Antiferromagnetic spin-1 bosons on the chain at filling 1

Each site of the infinite chain holds any number of spin-1 bosons, with Cartesian components a, b, c, total number n and total spin S. A site has 2 neighbours.
H = −Σ_⟨ij⟩ K_ij + Σ u_i, with K_ij = a_i†a_j + b_i†b_j + c_i†c_j + h.c. and u = ¾n(n − 1) + (3/8)(S² − 2n).
Bound e, the lowest energy per site at mean density ⟨n⟩ = 1.

Bounds and percentage ranges are rounded outwards (lower ends down, upper ends up). Gaps and other percentages come from the printed numbers.

Anderson's bound writes H as a sum of overlapping cluster Hamiltonians h, each at least its lowest level. A chemical potential handles the density: replacing u by v = u + n shifts e by 1. Each h conserves N = Σ n, so small N can be diagonalized (levels at or near the minimum are rounded down, to certified floors). For the tail of large N, h is bounded by a sum of one-site floors, since ±K_ij ≤ n_i + n_j, and S² ≥ 0 gives u ≥ −(3/2)n + ¾n².
A bond has h = −K₁₂ + ½(v₁ + v₂). For N = 0…5 the lowest levels are 0, −0.5, −1.0001, −0.856, −0.722, 0.148. For whole n the floor is 0.375n² − 1.25n ≥ 0.7n − 2.475 on each end, so h ≥ 0.7N − 4.95, which is at least −0.75 from N = 6 on. So e ≥ −1 − 1.0001 ≥ −2.001.

Trial states bound e from above. The best Gutzwiller product of one-site states that was found has probabilities P(0), P(1), … ≈ 0.295, 0.455, 0.210, 0.037, 0.003, <0.001, … with a condensate amplitude of 0.96. From its unrounded amplitudes, on-site energy 0.3521 and hopping −1.8409 give e ≤ −1.488. Products of clusters of 2 sites, holding 1/2 of the bonds, give −1.524. Matrix-product states of bond dimension 2, 4 and 8 give −1.543, −1.601 and −1.615.

In the table, a cluster's bonds first have equal weights within a class, each with its share of its ends. Then each u, n and bond gets its own weight. The chemical potential is optimized for every entry. Sectors up to the listed N are certified one by one, on symmetric states, which hold the lowest level by Perron–Frobenius. A star is all the bonds at one site. Gaps from the reweighted bounds to −1.615 are relative to T = 1.85, the size of the hopping energy in the matrix-product state.
clusters | sites | N ≤ | states in the largest sector | e ≥ (equal) | e ≥ (reweighted) | gap | seconds
bonds | 2 | 11 | 2184 | −2.001 | −2.001 | 21% | 0.2
stars | 3 | 10 | 22194 | −1.754 | −1.753 | 7.5% | 2

For the stars, leaving the weights of n or of u unoptimized gives −1.753 or −1.753. With all weights free, also making equivalent sites agree on every P(n) up to n = 4 gives −1.751. At the reweighted optimum (−1.753) the 3-site cluster has N = 2 and 4 with weights 0.50 and 0.50, and P(n) ≈ 0.284, 0.462, 0.226, 0.027, 0.001, <0.001, … on a site of degree 2, against 0.280, 0.471, 0.220, 0.028, 0.001, <0.001, … in the matrix-product state. Thus −1.751 ≤ e ≤ −1.615, and the Gutzwiller bound is too high by 6.8% to 15% of T.

With the hopping scaled by s, using reweighted bonds:
s | e ≥ | Gutzwiller e ≤
1/4 | −0.501 | −0.257
1/2 | −1.001 | −0.616
3/4 | −1.501 | −1.037
5/4 | −2.501 | −1.955
3/2 | −3.001 | −2.430
2 | −4.001 | −3.396
As e is concave in s, the true hopping energy at s = 1 is at least (−4.001 + 1.615)/1 = −2.386 and at most (−1.615 + 0.501)/0.75 < −1.485.